Is there a complete gap above band 1 of a square lattice with plane group p4mm?

An atom in the infinite continuum has H = −∇² + V with

V = 4 (cos 2x + cos 2y) − 6 (cos 2x cos y + cos x cos 2y).

Lengths are in units of a/2π and energies of (2πħ/a)²/2m, for a square of side a. Reciprocal vectors G = (h, j) have integer entries, and |G|² = h² + j². Bound Δ = min E₂(k) − max E₁(k), over the whole Brillouin zone of the primitive cell.

Bounds are rounded outwards (lower ones down, upper ones up), and squared distances are rounded up. Percentages and bounds on Δ come from the printed numbers, unless marked “before rounding” or “by slope”.

Term by term V ≥ −(4×2 + 6×2) = −20, and subdividing the cell proves V ≥ v = −9.63. Treated as separate oscillators (uncertified), the wells give no gap above band 1, to the digits shown.

well at (in units of π) | per primitive cell | V | curvatures κ | quanta √(2κ) | lowest level
(0.58, 0.58) | 4 | −9.63 | 9.58, 31.5 | 4.38, 7.94 | −3.47
(0, 0) | 1 | −4.00 | 14.0, 14.0 | 5.29, 5.29 | 1.29

Symmetry and time reversal leave 1/8 of the zone, a triangle with corners Γ = (0, 0), X = (1/2, 0) and M = (1/2, 1/2), where |k|² ≤ 1/2. Plane waves up to a cutoff give upper bounds. On the rest H(k) ≥ d(G) = (|G| − |k|max)² − 9.63. If every d exceeds −4.1, subtracting Σ V|G⟩⟨G|V/(d + 4.1) over them (Schur) gives a lower matrix, whose levels below −4.1 are lower bounds at every k. Where a coarse search puts the edges, the two matrices give:

G² up to | waves | least d | E₁ at M | E₂ at X
2 | 9 | (√4 − 0.707)² − 9.63 ≈ −8.0 | ≤ −2.401, no lower bound | ≤ −2.000, no lower bound
5 | 21 | (√8 − 0.707)² − 9.63 ≈ −5.1 | ≤ −3.621, no lower bound | ≤ −2.913, no lower bound
13 | 45 | (√16 − 0.707)² − 9.63 ≈ 1.2 | [−5.041, −4.202] | [−4.638, −4.030]
29 | 97 | (√32 − 0.707)² − 9.63 ≈ 14.9 | [−4.399, −4.382] | [−4.1688, −4.1594]
53 | 177 | (√58 − 0.707)² − 9.63 ≈ 38.1 | [−4.39162, −4.39146] | [−4.164873, −4.164808]
90 | 293 | (√97 − 0.707)² − 9.63 ≈ 73.9 | [−4.391576, −4.391574] | [−4.164856, −4.164854]

With 293 waves, the symmetry points and corners show that Δ ≤ −4.164 + 4.392 = 0.228:

k | levels for V = 0 | E₁ | E₂
Γ | 0, 1 (×4) | [−4.404, −4.403] | [−4.157, −4.156]
X | 1/4 (×2) | [−4.398, −4.397] | [−4.165, −4.164]
M | 1/2 (×4) | [−4.392, −4.391] | [−4.161, −4.160]

In between, use that H(k) − |k|² is affine in k. Cut the domain into six cells and freeze the lowest state of each centre. Its energy is at least E₁ and convex in k, so the corners prove E₁ ≤ −4.361:

corners | top Ritz value there
Γ, (1/4, 0), (1/4, 1/4) | −4.370, −4.387, −4.363
(1/4, 0), (3/8, 1/8), (1/4, 1/4) | −4.383, −4.390, −4.380
(1/4, 0), X, (3/8, 1/8) | −4.382, −4.379, −4.390
(1/4, 1/4), X, (1/2, 1/4) | −4.361, −4.363, −4.380
(1/4, 1/4), (1/2, 1/4), (3/8, 3/8) | −4.379, −4.376, −4.386
(3/8, 3/8), (1/2, 1/4), M | −4.385, −4.376, −4.373

For E₂, cut the domain afresh, and in each cell add to the lower matrix a large multiple of the projector on the centre's lowest state. That has rank one, so the least eigenvalue μ is still at most E₂. For any point c, μ − |k − c|² is concave in k, so its least value at the corners bounds the whole cell. With rounded entries this gives E₂ ≥ −4.206:

corners | μ there | c | squared distance to c | least difference
Γ, (1/4, 0), (1/4, 1/4) | −4.169, −4.165, −4.172 | (0.13, 0.13) | 0.034, 0.032, 0.029 | −4.203
(1/4, 0), (3/8, 1/8), (1/4, 1/4) | −4.163, −4.166, −4.166 | (0.26, 0.13) | 0.017, 0.014, 0.015 | −4.181
(1/4, 0), X, (3/8, 1/8) | −4.168, −4.173, −4.163 | (0.38, 0) | 0.017, 0.015, 0.016 | −4.188
(1/4, 1/4), X, (1/2, 1/4) | −4.173, −4.172, −4.167 | (0.37, 0.13) | 0.029, 0.034, 0.032 | −4.206
(1/4, 1/4), (1/2, 1/4), (3/8, 3/8) | −4.166, −4.171, −4.163 | (0.38, 0.25) | 0.017, 0.015, 0.016 | −4.186
(3/8, 3/8), (1/2, 1/4), M | −4.163, −4.166, −4.169 | (0.5, 0.38) | 0.016, 0.017, 0.015 | −4.184

Conversely, E₁ ≥ −4.391576 at M and E₂ ≤ −4.164854 at X, so Δ ≤ 0.226722. The slack is the distance to that, as a share of its size. Now bisect the worst cell repeatedly, each half keeping its parent's bound if that is better. Here the corner values and distances aren't rounded. For comparison, the last column uses only that √(E + 9.63) has slope at most 1 in k, with at least as many cells.

cells | max E₁ ≤ | min E₂ ≥ | Δ ≥ | slack | time | Δ ≥, by slope
1 + 1 | −4.250 | −4.335 | −0.085 | 137% | 51 ms | −3.213
6 + 6 | −4.361 | −4.204 | 0.157 | 31% | 0.5 s | −1.487
24 + 24 | −4.387 | −4.172 | 0.215 | 5.2% | 1.8 s | −0.626
100 + 100 | −4.39154 | −4.16501 | 0.22653 | 0.085% | 6.2 s | −0.194
100 + 400 | −4.391544 | −4.164856 | 0.226688 | 0.015% | 21 s | 0.021

So 0.226688 ≤ Δ ≤ 0.226722, and the gap is complete. Before rounding, the cutoff's uncertainty in the two levels behind the upper bound makes up 1.5% of this interval. Discarding the cells whose bounds rule them out puts the maximum within 0.14 of M and the minimum within 0.0071 of X, up to symmetry, so the gap is indirect.

The same proof at other depths gives:

V scaled by | max E₁ | min E₂ | Δ
0.25 | [−0.190, −0.189] | [−0.133, −0.132] | [0.056, 0.058]
0.5 | [−1.413, −1.412] | [−1.195, −1.194] | [0.217, 0.219]
0.75 | [−2.839, −2.837] | [−2.597, −2.596] | [0.240, 0.243]
1 | [−4.391576, −4.391544] | [−4.164856, −4.164854] | [0.226688, 0.226722]